Seven quantum particles joined as a network of 11 bonds: bounds from springs

Seven distinguishable particles of mass 1 move in the two-dimensional continuum at zero total momentum. They are bonded along 12, 14, 15, 23, 24, 25, 34, 35, 36, 45, 57, and H = Σpᵢ²/2mᵢ + Σ_bonds v(r), with ħ = 1. Bound the ground-state energy E for v = −1/r and v = r⁶.

Bounds are rounded outwards (lower ones down, upper ones up), and the constants in their formulas in the safe direction. Percentages come from the printed numbers.

If the kinetic energy is at least Σap², with each p conjugate to its bond, then E is at least the sum of the lowest levels e(a) of ap² + v. The naive split divides each particle's 1/2m equally among its bonds. Any springs kr²/2 on the bonds give a split that wastes nothing: if their ground state has ⟨r²⟩ = D on a bond, then a = kD²/2 and p = Σₗ⟨rₗ·r⟩pₗ/⟨r²⟩ (optimized Hall–Post). In the tables D, a and e are rounded down in turn, and sums count each bond of a row. For k = 1 the normal modes' z = ω² solve (z − 5)(z⁵ − 17z⁴ + 104z³ − 274z² + 293z − 105) = 0, and are 0.773, 1.15, 3.59, 5, 5.40, 6.08, so Σω = ΣD ≈ 10.87.
bonds | naive a | D | a
12, 14 | 1/6 + 1/8 = 7/24 | 0.95884 | 0.45968
15 | 1/6 + 1/10 = 4/15 | 0.94003 | 0.44182
23, 34 | 1/8 + 1/8 = 1/4 | 0.93366 | 0.43586
24 | 1/8 + 1/8 = 1/4 | 0.89442 | 0.39999
25, 45 | 1/8 + 1/10 = 9/40 | 0.87525 | 0.38303
35 | 1/8 + 1/10 = 9/40 | 0.91263 | 0.41644
36 | 1/8 + 1/2 = 5/8 | 1.30321 | 0.84917
57 | 1/10 + 1/2 = 3/5 | 1.28791 | 0.82935

For v = −1/r, scaling gives e(a) = −1/a. The best springs obey k ∝ 1/D^(3/2), solved by iteration (0.05 s) and rounded.
bond | naive e | e at k = 1 | tuned k | D | a | e
12 (×2) | −3.429 | −2.176 | 0.84 | 1.0287 | 0.4444 | −2.251
15 | −3.750 | −2.264 | 0.85 | 1.0190 | 0.4413 | −2.267
23 (×2) | −4.000 | −2.295 | 0.86 | 1.0110 | 0.4395 | −2.276
24 | −4.000 | −2.501 | 0.98 | 0.9264 | 0.4205 | −2.379
25 (×2) | −4.445 | −2.611 | 1 | 0.9159 | 0.4194 | −2.385
35 | −4.445 | −2.402 | 0.88 | 0.9994 | 0.4394 | −2.276
36 | −1.600 | −1.178 | 0.17 | 2.9684 | 0.7489 | −1.336
57 | −1.667 | −1.206 | 0.19 | 2.7795 | 0.7339 | −1.363
Summing over bonds gives E ≥ −39.210 (naive), −23.715 (k = 1) and −23.445 (tuned k). Parabolas α + 1.7 kr²/2 that touch v lie above it, so envelope theory gives Σα + Σω ≤ −17.574 + 8.986 × √1.7, and E ≤ −5.857. A Gaussian with variances sD has ⟨H⟩ ≤ 2.2465/s − 12.859/√s, so E ≤ −18.401 at s = 0.122. Write it as exp(−ρ²/4s). Any function of this hyperradius ρ sees at most −0.74884∇² − 41.691/ρ in 12 dimensions, the operator that reproduces those terms, so E ≤ −19.182.
Thus −23.445 ≤ E ≤ −19.182. Relative to the best upper bound, the three splits fall short by 104%, 24% and 22%, and the envelope misses by 69%. Tuning the springs closes 6% of the gap left at k = 1.

For v = r⁶, scaling gives e(a) ≥ 2.60938 a^(3/4). The best springs obey k ∝ D², solved by iteration (0.06 s) and rounded.
bond | naive e | e at k = 1 | tuned k | D | a | e
12 (×2) | 1.035 | 1.4567 | 0.74 | 1.13130 | 0.47354 | 1.4895
15 | 0.968 | 1.4140 | 0.71 | 1.11350 | 0.44015 | 1.4100
23 (×2) | 0.922 | 1.3997 | 0.71 | 1.11044 | 0.43774 | 1.4042
24 | 0.922 | 1.3124 | 0.67 | 1.07832 | 0.38952 | 1.2865
25 (×2) | 0.852 | 1.2704 | 0.65 | 1.05807 | 0.36384 | 1.2224
35 | 0.852 | 1.3527 | 0.68 | 1.08855 | 0.40287 | 1.3195
36 | 1.834 | 2.3082 | 1 | 1.31987 | 0.87102 | 2.3526
57 | 1.778 | 2.2677 | 0.99 | 1.31335 | 0.85381 | 2.3177
Summing over bonds gives E ≥ 11.972 (naive), 16.9086 (k = 1) and 16.9185 (tuned k). Parabolas α + 3.23 kr²/2 that touch v lie below it, so envelope theory gives Σα + Σω ≥ −5.696 + 9.500 × √3.23, and E ≥ 11.377. A Gaussian with variances sD has ⟨H⟩ ≤ 2.3751/s + 791.64 s³, so E ≤ 17.808 at s = 0.178. Functions of its hyperradius see at most −0.79170∇² + 0.29451 ρ⁶ in 12 dimensions, so E ≤ 17.508.
Thus 16.9185 ≤ E ≤ 17.508. Relative to the best upper bound, the three splits fall short by 32%, 3.4% and 3.4%, and the envelope misses by 35%. Tuning the springs closes 2% of the gap left at k = 1.